Weighted clusters for the spin-1/2 Heisenberg model on a modulated square lattice, J = (1, 0.2, 0.5)

Spins 1/2 sit on an infinite square lattice with a periodic pattern of couplings. Its 2D cell has eight sites (A1 to A8), and A6(0,−1) is A6 shifted by (0,−1) cells. Each cell's 16 bonds form three symmetry classes:
class 1, J₁ = 1: A1–A2, A3–A4, A5–A7, A6–A8 (making dimers)
class 2, J₂ = 0.2: A1–A6(0,−1), A1–A7, A2–A5(−1,0), A2–A8, A3–A6, A3–A7(0,1), A4–A5, A4–A8(1,0) (making squares)
class 3, J₃ = 0.5: A1–A4, A2–A3, A5–A6(1,−1), A7–A8(1,−1) (making dimers)
H = Σ J Sᵢ·Sⱼ counts each bond once, with ħ = 1. Bound the ground-state energy per site, e.

Bounds are rounded outwards (lower ones down, upper ones up). Unless stated otherwise, gaps and percentages come from the printed numbers.

Let c₁, c₂, c₃ be the means of ⟨S·S⟩ over each class. Then e = 0.5 c₁ + 0.2 c₂ + 0.25 c₃. Adding angular momenta shows c₁ ≥ −3/4 on a bond, c₁ + c₃ ≥ −1 on a two-arm star (A1, A2, A4) and c₁ + c₂ ≥ −1 on a two-arm star (A1, A2, A7). Multiplying by 0.05, 0.25 and 0.2 and summing gives e ≥ −0.4875.

Any state bounds e from above. These repeat a unit along the given cell vectors, perhaps with commuting or disjoint gates on top, so that interval arithmetic can evaluate them on the infinite lattice.
optimized unit | repeated by | e ≤
eight unentangled spins | (1,0) (0,1) | −0.2375 + 10⁻⁶
eight spins with 16 commuting gates exp(−iθSᶻSᶻ), one a bond, in local axes | (1,0) (0,1) | −0.3754
one 16-site cluster | (1,1) (1,−1) | −0.4067
one 16-site cluster joined by three 4-site gates | (1,1) (1,−1) | −0.4067

For Anderson's cluster bound, spread one cell's total couplings, 4 for c₁, 1.6 for c₂ and 2 for c₃, over the matching terms in a cluster, to make an operator W. Averaged over its symmetry copies, ⟨W⟩ = 8e in the ground state, so e ≥ λ/8 for its lowest eigenvalue λ. The weights can be tuned, and other terms added with weights that cancel over equivalent places, since neither changes that average. These are six of 48 clusters tried with tuned weights, each the best trade-off of bound and simplicity in its size range, except III, picked as a weaker contrast:
I, a square with two of its eight neighbours: A1, A4, A5, A7, A6(1,−1), A8(1,−1)
II, a square with four of its eight neighbours: A1, A4, A5, A7, A6(1,−1), A8(1,−1), A2(1,0), A3(0,−1)
III, a square with four of its eight neighbours: A1, A2, A3, A4, A5(−1,0), A6(0,−1), A7(0,1), A8(1,0)
IV, a square with four of its eight neighbours and two further sites: A1, A4, A5, A7, A6(1,−1), A8(1,−1), A2(1,0), A3(0,−1), A1(1,0), A4(0,−1)
V, a class-2 bond with its six neighbours and five further sites: A1, A6(0,−1), A2, A5(−1,0), A3(0,−1), A7, A4, A8(0,−1), A2(0,−1), A3, A5, A7(−1,0), A8
VI, a square with its eight neighbours and four further sites: A1, A2, A3, A4, A5(−1,0), A6(0,−1), A7(0,1), A8(1,0), A5, A6, A7, A8, A5(−1,1), A6(1,−1), A7(−1,1), A8(1,−1)

The table has certified lower bounds on e, with the number of free weights in brackets. The gap is from a row's best bound to the best trial state's energy, relative to that energy's magnitude, 0.4067.
cluster | sites | bonds by class | equal weights | tuned weights | added pair terms | added four-site terms | gap | seconds
I | 6 | 2+2+3 | −0.4776 | −0.4217 (2) | none free | none free | 3.7% | <0.1
II | 8 | 2+4+3 | −0.4652 | −0.4184 (3) | −0.4184 (4) | none free | 2.9% | 0.2
III | 8 | 2+4+4 | −0.4892 | −0.4202 (1) | none free | none free | 3.3% | 0.3
IV | 10 | 4+6+3 | −0.4740 | −0.4144 (5) | −0.4142 (10) | −0.4142 (61) | 1.8% | 0.9
V | 13 | 5+8+5 | −0.4449 | −0.4128 (15) | −0.4120 (54) | not run | 1.3% | 15
VI | 16 | 6+8+8 | −0.4512 | −0.4118 (5) | −0.4108 (10) | not run | 1.0% | 23
On VI, tuned weights close 89% of the gap from −0.4512 and added pair terms 2.2%.

Number the sites of V from 1 to 13. Each row's terms share its weight evenly.
for | terms | equal weight | mean in a ground state of that W | tuned weight
c₁ | 1–3 | 0.8 | −0.655 | 2.52
c₁ | 2–8 | 0.8 | −0.655 | 0.7
c₁ | 4–12 | 0.8 | −0.677 | 0.3
c₁ | 6–11 | 0.8 | −0.733 | 0.05
c₁ | 7–10 | 0.8 | −0.675 | 0.43
c₂ | 1–2 | 0.2 | −0.074 | 0.48
c₂ | 1–6 | 0.2 | −0.078 | 0.31
c₂ | 2–5 | 0.2 | −0.146 | 0.12
c₂ | 3–4 | 0.2 | −0.072 | 0.36
c₂ | 3–13 | 0.2 | −0.112 | 0.27
c₂ | 5–6 | 0.2 | −0.073 | 0
c₂ | 7–11 | 0.2 | −0.076 | 0.02
c₂ | 8–9 | 0.2 | −0.147 | 0.04
c₃ | 1–7 | 0.4 | −0.251 | 0.81
c₃ | 2–4 | 0.4 | −0.247 | 0.42
c₃ | 3–10 | 0.4 | −0.252 | 0.7
c₃ | 5–9 | 0.4 | −0.717 | −0.01
c₃ | 8–12 | 0.4 | −0.251 | 0.08
Equal weights let c₃ be −0.717 on 5–9 but −0.247 on the equivalent 2–4. Tuning gives these two terms the weights −0.010 and 0.42, and both means become −0.263 in a mixture of the tuned W's lowest states. For total Sᶻ = 1/2, 3/2, 5/2, 7/2, 9/2, W's lowest levels are −3.3032, −3.3032, −3.2427, −2.9641, −2.4011, and no other sector goes below the least of them. With these rounded weights, interval Cholesky factorization proves W ≥ −3.3032, so e ≥ −0.4129. The table's −0.4128 comes from a separate certificate, with the weights tuned to seven decimals.

That optimum still tells apart operators that the lattice makes equivalent. Added terms equalize the sets (a), (b) and (c) in turn, each the best of up to four tried, using nine of the 39 further free weights.
set | added terms | mean just before its turn | weight
(a) | S·S on 1–5 | 0.037 | −0.061
(a) | S·S on 2–6 | 0.055 | 0.012
(a) | S·S on 4–13 | 0.083 | 0.049
(b) | S·S on 1–8 | 0.075 | −0.047
(b) | S·S on 1–13 | 0.081 | 0.027
(b) | S·S on 3–6 | 0.081 | −0.02
(b) | S·S on 3–12 | 0.075 | −0.155
(b) | S·S on 5–11 | 0.106 | 0.014
(b) | S·S on 10–11 | 0.084 | 0.181
(c) | S·S on 7–8 | −0.075 | 0.043
(c) | S·S on 9–11 | −0.271 | −0.004
(c) | S·S on 10–12 | −0.086 | −0.039
The 18 earlier weights are now 2.717, 0.602, 0.139, 0.038, 0.504, 0.404, 0.309, 0.072, 0.248, 0.335, 0.006, 0.165, 0.061, 0.965, 0.246, 0.676, −0.006, 0.119. With this rounding, W ≥ −3.2985, so e ≥ −0.4124, a gain of 0.0005. With unrounded weights, the three steps bring 47%, 33% and 20% of the gain. The table's −0.4120 comes from a separate certificate, with all 54 free weights tuned to seven decimals.

The best lower bound is the table's entry for VI with added pair terms, whose certificate isn't printed. So −0.4108 ≤ e ≤ −0.4067, which is 0.1692 to 0.1733 below the unentangled state's −0.2375. Quantum Monte Carlo on 800 sites at temperature 1/40 gives an uncertified −0.4092 ± 0.0001, 39% of the way from the lower bound to the upper.
uncertified mean | optimum of cluster VI | best trial state | difference × coefficient in e
c₁ | −0.6624 | −0.6764 | −0.0070
c₂ | −0.0765 | −0.0283 | 0.0096
c₃ | −0.2571 | −0.2515 | 0.0014
The last column adds up to 0.0040, which differs from cluster VI's gap of 0.0041 owing to rounding.

Retuning cluster V, without added terms, at other values of J₂ gives these bounds, beside its uncertified means:
J₂ | e ≥ | c₁ | c₂ | c₃
−0.4 | −0.4317 | −0.62 | 0.13 | −0.28
−0.2 | −0.4112 | −0.66 | 0.07 | −0.26
0 | −0.4041 | −0.68 | 0.00 | −0.25
0.4 | −0.4443 | −0.57 | −0.22 | −0.29
0.6 | −0.4979 | −0.47 | −0.31 | −0.30
1 | −0.6405 | −0.36 | −0.39 | −0.28
Used as a trial state at another J₂, the original ground state has energy e + (c₂)(J₂ − 0.2), which can't be below that row's bound. Since e ≤ −0.4067, J₂ = 0.4 gives c₂ ≥ (−0.4443 + 0.4067)/0.2 ≥ −0.188 and J₂ = 0 gives c₂ ≤ (−0.4041 + 0.4067)/(−0.2) ≤ −0.013.